Quantum free energy of a crystal with the L1₀ structure at T = 1/4

An infinite crystal has lattice vectors (1, 1, 0), (1, −1, 0) and (0, 0, 2), with A of mass 1 at (0, 0, 0) and B of mass 2 at (1, 0, 1). Each pair along a unit vector n has energy ½κ(n·(u − u′))² in its displacements, with κ = 4 at distance √2 and κ = 1 at distance 2. With ħ and Boltzmann's constant 1, bound W, the excess of the quantum over the classical free energy per mode.

Bounds are rounded outwards (lower ones down, upper ones up), and the gaps between them come from the printed numbers.

W is the mean of g = T ln(sinh y/y), y = 2√x, over the eigenvalues x = ω² of D, the matrix of force constants with each row divided by the mass of its site. As a sum of T ln(1 + x/ν²) over Matsubara frequencies ν, g(x) has derivatives of alternating sign. Since (a − b)² ≤ 2a² + 2b² for each spring, x is at most twice the highest ω² of one atom with the rest clamped, so x ≤ 36.

Site A has eight springs of 4 to mass 2, four springs of 4 to mass 1 and six springs of 1 to mass 1, so its own block of D has eigenvalues 18, 18, 18 and it adds to tr D² 3×18² + 8×8 + 4×16 + 6×1 = 1106.
Site B has four springs of 4 to mass 2, eight springs of 4 to mass 1 and six springs of 1 to mass 2, so its own block of D has eigenvalues 9, 9, 9 and it adds to tr D² 3×9² + 4×4 + 8×8 + 6×1/4 = 649/2.

For k = 0, 1, …, the moments mₖ = ⟨xᵏ⟩ begin 1, 27/2, 2861/12, 19605/4, 5261017/48, 41201151/16, 5998180501/96, 49665052869/32. The means of (36 − x)xᵏ begin 45/2, 2971/12, 14727/4, 3208343/48, 21931053/16, 2901268115/96.

A Gauss, Radau or Lobatto rule replaces the spectrum by a few weighted nodes with the same moments up to order K, fixing none, one or both ends of x's range as nodes. The others are the roots of a polynomial that is orthogonal under the weight which vanishes at those ends. The rule integrates a Hermite interpolant of g, whose remainder has one sign, so rules with a node at 0 give lower bounds and the others upper bounds.
K = 1: Lobatto gives (5/8) g(0) + (3/8) g(36), so W ≥ 0.827.
   Gauss gives g(27/2), so W ≤ 1.166.
K = 2: Radau gives (674/2861) g(0) + 0.7644 g(2861/162), so W ≥ 1.066.
   Radau gives 0.9001 g(2971/270) + (674/6749) g(36) ≈ 0.9111 + 0.2203, so W ≤ 1.132.
K = 3: Lobatto gives 0.1625 g(0) + 0.7880 g(14.87) + 0.04951 g(36) ≈ 0 + 0.980 + 0.109, so W ≥ 1.089.
   Gauss, from the roots of 8088x² − 242298x + 1342709, gives 0.5968 g(7.340) + 0.4032 g(22.62) ≈ 0.453 + 0.662, so W ≤ 1.115.
K = 4: Radau, from the roots of x² − 33.36648x + 226.2130, gives 0.0626938 g(0) + 0.616681 g(9.4640) + 0.320625 g(23.902) ≈ 0 + 0.5616 + 0.5454, so W ≥ 1.1070.
   Radau, from the roots of x² − 27.4986x + 138.953, gives 0.5324 g(6.672) + 0.45381 g(20.827) + 0.01379 g(36) ≈ 0.3768 + 0.7060 + 0.0304, so W ≤ 1.1132.

Gaps are relative to the last row's midpoint, W ≈ 1.11, and some odd K are skipped.
K | W ≥ | W ≤ | gap/W
5 | 1.1089 | 1.1118 | 0.26%
6 | 1.1103 | 1.1116 | 0.12%
7 | 1.11065 | 1.11123 | 0.052%
8 | 1.11092 | 1.11118 | 0.023%
10 | 1.111037 | 1.111098 | 0.0055%
12 | 1.111063 | 1.111080 | 0.0015%
These rules and 12 exact moments took 0.6 s. The Wigner–Kirkwood series begins 9/4 − 2861/540 + 5228/189 − 5261017/28350 ≈ −161.0, with growing terms. Over a range of T, K = 8 gives:
T | W ≥ | W ≤
1 | 0.498982 | 0.498983
1/2 | 0.806459 | 0.806466
1/4 | 1.11092 | 1.11118
1/8 | 1.3478 | 1.3490
1/16 | 1.5090 | 1.5112

The derivatives of √x alternate too, so the K = 12 rules put the zero-point energy per mode at 1.7582 ≤ ⟨ω⟩/2 ≤ 1.7595.